The anatomy of a DQG certificate for H₂GeAsH, (8e, 8o)

The model geometry is planar Cs, with these bond lengths in Å: Ge–As 2.23; Ge–H1 1.54; Ge–H2 1.54; As–H3 1.53. Angles: H1–Ge–As 122°, H2–Ge–As 127°, H3–As–Ge 90°. Dihedral: H1–Ge–As–H3 180°. H is the Coulomb Hamiltonian of 8 electrons in the 8 natural orbitals of a ¹A′ CASSCF/cc-pVDZ solution, with 30 inner orbitals (22 a′, 8 a″) kept full. This finite model is defined by its integrals in double precision, and its lower bounds say nothing about the continuum.

Orbitals (Cs labels; main atomic weights):
1 (a′): σ(Ge–H2); H2 1s 33%, Ge 4s 25%, Ge 4p 21%
2 (a′): σ(As–H3); As 4p 44%, H3 1s 38%
3 (a′): σ(Ge–As); As 4p 46%, Ge 4p 29%
4 (a″): π(Ge–As); As 4p 60%, Ge 4p 39%
5 (a″): π*(Ge–As); Ge 4p 59%, As 4p 39%
6 (a′): σ*(Ge–As, Ge–H2); As 4p 33%, Ge 4s 30%, H2 1s 19%
7 (a′): σ*(As–H3); H3 1s 42%, As 4p 38%
8 (a′): σ*(Ge–As, Ge–H2); Ge 4p 49%, H2 1s 24%

The determinant Φ with occupations |22220000⟩ lies at −4311.2203 hartree. E is H's lowest singlet eigenvalue, in millihartree (mEh) from there, and −E will be called the correlation energy. Which spin and symmetry blocks of the D, Q and G conditions carry the lower bound, and which squares hold its slack?

Energy bounds are rounded outwards (lower ones down, upper ones up). The gaps and percentages that follow come from the printed numbers, except the channels' shares in Φ and Ψ, which are rounded to add up to 100%.

⟨H⟩ is linear in the one- and two-electron density matrices (the moments), so its minimum under conditions that every state obeys is a lower bound, here certified in interval arithmetic. The minimizing moments are called the optimum. With annihilators a, occupations n = a†a and their total N, ⟨B†B⟩ ≥ 0 for any linear combination B of monomials aa (D), a†a† (Q) or a†a (G). For aaa (T1) or a†aa (T2), the three-electron terms cancel in ⟨B†B + BB†⟩ ≥ 0. T2′ is ⟨B†B + CC†⟩ ≥ 0, where C is of type a†aa and B adds single annihilators to it. The moments are spin-invariant, and obey the sum rules ⟨X(N − 8)⟩ = ⟨XS_z⟩ = 0 for X = 1 or a†a. So the 8 electrons form 10 singlet and 18 triplet pairs, as do the 8 holes. The singlet operators are P(p,q) = (a_p↑a_q↓ + a_q↑a_p↓)/√2, P(p,p) = a_p↑a_p↓ and C(p,q) = (a†_p↑a_q↑ + a†_p↓a_q↓)/√2, and the triplets are represented by R(p,q) = a_p↑a_q↑ and M(p,q) = a†_p↑a_q↓. Each condition thus splits into a singlet and a triplet channel, which are matrices with a row for each operator.

Full CI (924 ¹A′ functions) gives a state Ψ with the leading weights |22220000⟩ 0.909, |22202000⟩ 0.038, |22111100⟩ 0.010, |20220020⟩ 0.0071, |22020200⟩ 0.0037, |22111001⟩ 0.0030 and occupations 1.977, 1.970, 1.964, 1.900, 0.101, 0.042, 0.028, 0.017. Ψ proves E ≤ −74.043 and is numerically exact, so a lower bound's gap to that is its own slack. DQG gives E ≥ −81.75 in 0.7 s, a gap of 7.707 mEh, or 10% of the correlation energy.

The multipliers found write H − L = Σ w B†B, with L the bound and w ≥ 0 in mEh, up to the sum rules and the spin average. So in Φ the squares add up to −L = 81.75 mEh. These are the largest, with the leading terms of each normalized B (all such details are uncertified).
block | terms of B that annihilate Φ | its other terms | w | ⟨B†B⟩ in Φ | product
G singlet A′ | 0.37 C(7,7) − 0.27 C(1,2) − 0.27 C(8,8) + … | 0.28 C(2,2) − 0.25 C(1,1) + 0.10 C(5,4) + … | 996 | 0.014 | 13.9
G singlet A′ | 0.59 C(2,7) + 0.36 C(3,6) − 0.30 C(6,8) + … | 0.22 C(2,2) − 0.19 C(4,4) − 0.13 C(3,3) + 0.11 C(1,1) − 0.09 C(5,4) + … | 632 | 0.020 | 12.6
G singlet A′ | 0.60 C(3,8) − 0.44 C(1,6) + 0.29 C(6,8) + … | −0.12 C(5,4) − 0.12 C(1,1) + 0.10 C(4,4) + 0.07 C(8,3) + 0.07 C(3,3) + … | 390 | 0.028 | 10.9
G triplet A′ | 0.56 M(1,8) − 0.49 M(1,6) + 0.36 M(3,8) + … | 0.06 M(6,1) − 0.05 M(8,1) + 0.04 M(6,2) − 0.03 M(8,3) − 0.03 M(8,2) + … | 663 | 0.012 | 7.96
That is 55% of the sum.

In Ψ they add up to the gap, and the bound would be exact if every B annihilated Ψ. These are the largest there.
block | terms of B that annihilate Φ | its other terms | w | ⟨B†B⟩ in Ψ | product
G singlet A′ | 0.37 C(7,7) − 0.27 C(1,2) − 0.27 C(8,8) + … | 0.28 C(2,2) − 0.25 C(1,1) + 0.10 C(5,4) + … | 996 | 0.00070 | 0.697
G singlet A″ | 0.54 C(3,5) − 0.51 C(4,6) − 0.47 C(1,5) + … | −0.06 C(5,1) − 0.04 C(6,4) − 0.02 C(5,2) + … | 199 | 0.0025 | 0.498
G singlet A′ | 0.60 C(3,8) − 0.44 C(1,6) + 0.29 C(6,8) + … | −0.12 C(5,4) − 0.12 C(1,1) + 0.10 C(4,4) + 0.07 C(8,3) + 0.07 C(3,3) + … | 390 | 0.0011 | 0.429
G singlet A′ | 0.59 C(2,7) + 0.36 C(3,6) − 0.30 C(6,8) + … | 0.22 C(2,2) − 0.19 C(4,4) − 0.13 C(3,3) + 0.11 C(1,1) − 0.09 C(5,4) + … | 632 | 0.00059 | 0.373
That is 26% of the sum.

Each channel's share of those two sums, over all its squares before rounding, and the bound without it:
channel | rows | in Φ | in Ψ | E ≥ without it | factor on the gap
D singlet | 36 | 10% | 9% | −85.18 | ×1.45
D triplet | 28 | < 1% | 3% | −81.95 | ×1.03
Q singlet | 36 | 9% | 10% | −84.55 | ×1.36
Q triplet | 28 | < 1% | 6% | −82.07 | ×1.04
G singlet | 64 | 55% | 53% | −397 | ×41.9
G triplet | 64 | 26% | 19% | −88.48 | ×1.87

Without the G singlet, the optimum violates G, for example on orbitals 1 [σ(Ge–H2)], 2 [σ(As–H3)], 4 [π(Ge–As)] and 5 [π*(Ge–As)]. Take B₁ = a†₅↑a₄↑, B₂ = a†₄↓a₅↓ and B₃ = a†₁↑a₂↑.
rounded mean of | Ψ | optimum
B₁†B₁ = n₄↑(1−n₅↑) = n₄↑ − n₄↑n₅↑ | 0.947 | 0.737
B₂†B₂ = (1−n₄↓)n₅↓ = n₅↓ − n₄↓n₅↓ | 0.048 | 0.245
B₃†B₃ = (1−n₁↑)n₂↑ = n₂↑ − n₁↑n₂↑ | 0.011 | 0.116
B₁†B₂ = a†₄↑a₅↑a†₄↓a₅↓ = a†₄↑a†₄↓a₅↓a₅↑ | −0.193 | −0.419
B₁†B₃ = a†₄↑a₅↑a†₁↑a₂↑ = a†₁↑a†₄↑a₅↑a₂↑ | 0.000 | 0.140
B₂†B₃ = a†₅↓a₄↓a†₁↑a₂↑ = a†₁↑a†₅↓a₄↓a₂↑ | 0.000 | 0.105
For B = B₁ + B₂ − B₃, the last column gives ⟨B†B⟩ = 0.737 + 0.245 + 0.116 − 2×0.419 − 2×0.140 − 2×0.105 = −0.230, against 0.620 in Ψ.

Without the G triplet, the optimum violates G, for example on orbitals 2 [σ(As–H3)] and 7 [σ*(As–H3)]. Take B₁ = a†₂↑a₂↓ and B₂ = a†₇↑a₇↓.
rounded mean of | Ψ | optimum
B₁†B₁ = (1−n₂↑)n₂↓ = n₂↓ − n₂↑n₂↓ | 0.0048 | 0.0006
B₂†B₂ = (1−n₇↑)n₇↓ = n₇↓ − n₇↑n₇↓ | 0.0034 | −0.0008
B₁†B₂ = a†₂↓a₂↑a†₇↑a₇↓ = a†₂↓a†₇↑a₇↓a₂↑ | −0.0003 | −0.0026
The last column's −0.0008 for B₂ is already impossible, and the cross term makes it worse. For B = B₁ + B₂, ⟨B†B⟩ = 0.0006 − 0.0008 − 2×0.0026 = −0.0054, against 0.0076 in Ψ.

Without the D singlet, the optimum violates D, for example on orbitals 4 [π(Ge–As)], 5 [π*(Ge–As)] and 7 [σ*(As–H3)]. Take B₁ = a₄↓a₄↑, B₂ = a₅↓a₅↑ and B₃ = a₇↓a₇↑.
rounded mean of | Ψ | optimum
B₁†B₁ = n₄↑n₄↓ | 0.940 | 0.935
B₂†B₂ = n₅↑n₅↓ | 0.041 | 0.053
B₃†B₃ = n₇↑n₇↓ | 0.011 | 0.012
B₁†B₂ = a†₄↑a†₄↓a₅↓a₅↑ | −0.193 | −0.205
B₁†B₃ = a†₄↑a†₄↓a₇↓a₇↑ | −0.008 | −0.063
B₂†B₃ = a†₅↑a†₅↓a₇↓a₇↑ | 0.002 | −0.007
For B = B₁ + 3B₂ + 3B₃, the last column gives ⟨B†B⟩ = 0.935 + 9×0.053 + 9×0.012 − 6×0.205 − 6×0.063 − 18×0.007 = −0.214, against 0.238 in Ψ.

Without the Q singlet, the optimum violates Q, for example on orbitals 1 [σ(Ge–H2)], 4 [π(Ge–As)] and 5 [π*(Ge–As)]. Take B₁ = a†₅↑a†₅↓, B₂ = a†₄↑a†₄↓ and B₃ = a†₁↑a†₁↓.
rounded mean of | Ψ | optimum
B₁†B₁ = (1−n₅↑)(1−n₅↓) = 1 − n₅↑ − n₅↓ + n₅↑n₅↓ | 0.940 | 0.938
B₂†B₂ = (1−n₄↑)(1−n₄↓) = 1 − n₄↑ − n₄↓ + n₄↑n₄↓ | 0.041 | 0.047
B₃†B₃ = (1−n₁↑)(1−n₁↓) = 1 − n₁↑ − n₁↓ + n₁↑n₁↓ | 0.005 | 0.005
B₁†B₂ = a₅↓a₅↑a†₄↑a†₄↓ = a†₄↑a†₄↓a₅↓a₅↑ | −0.193 | −0.205
B₁†B₃ = a₅↓a₅↑a†₁↑a†₁↓ = a†₁↑a†₁↓a₅↓a₅↑ | −0.018 | −0.067
B₂†B₃ = a₄↓a₄↑a†₁↑a†₁↓ = a†₁↑a†₁↓a₄↓a₄↑ | 0.004 | −0.006
For B = B₁ + 3B₂ + 3B₃, the last column gives ⟨B†B⟩ = 0.938 + 9×0.047 + 9×0.005 − 6×0.205 − 6×0.067 − 18×0.006 = −0.334, against 0.160 in Ψ.

Without the Q triplet, the optimum violates Q, for example on orbitals 1 [σ(Ge–H2)], 3 [σ(Ge–As)], 4 [π(Ge–As)], 5 [π*(Ge–As)] and 6 [σ*(Ge–As, Ge–H2)]. Take B₁ = a†₁↑a†₆↑, B₂ = a†₃↑a†₆↑ and B₃ = a†₄↑a†₅↑.
rounded mean of | Ψ | optimum
B₁†B₁ = (1−n₁↑)(1−n₆↑) = 1 − n₁↑ − n₆↑ + n₁↑n₆↑ | 0.0056 | 0.0060
B₂†B₂ = (1−n₃↑)(1−n₆↑) = 1 − n₃↑ − n₆↑ + n₃↑n₆↑ | 0.0070 | 0.0050
B₃†B₃ = (1−n₄↑)(1−n₅↑) = 1 − n₄↑ − n₅↑ + n₄↑n₅↑ | 0.0024 | 0.0021
B₁†B₂ = −(1 − n₆↑)a†₃↑a₁↑ | 0.0010 | 0.0007
B₁†B₃ = a₆↑a₁↑a†₄↑a†₅↑ = a†₄↑a†₅↑a₆↑a₁↑ | −0.0013 | −0.0033
B₂†B₃ = a₆↑a₃↑a†₄↑a†₅↑ = a†₄↑a†₅↑a₆↑a₃↑ | 0.0015 | 0.0023
For B = B₁ − B₂ + 2B₃, the last column gives ⟨B†B⟩ = 0.0060 + 0.0050 + 4×0.0021 − 2×0.0007 − 4×0.0033 − 4×0.0023 = −0.0044, against 0.0090 in Ψ.

Dropping a single symmetry block of G gives these lower bounds, and factors on the gap.
symmetry | rows | singlet | triplet
A′ | 40 | −396 (×41.8) | −88.15 (×1.83)
A″ | 24 | −84.93 (×1.41) | −81.84 (×1.01)

Adding three-index channels to DQG, one at a time:
added | rows | E ≥ | gap closed | seconds
T1 doublet | 168 | −76.28 | 71% | 1.4
T1 quartet | 56 | −80.41 | 17% | 0.8
T2′ doublet | 520 | −74.259 | 97% | 7.3
T2′ quartet | 224 | −76.26 | 71% | 1.6
all four | 968 | −74.259 | 97% | 9.3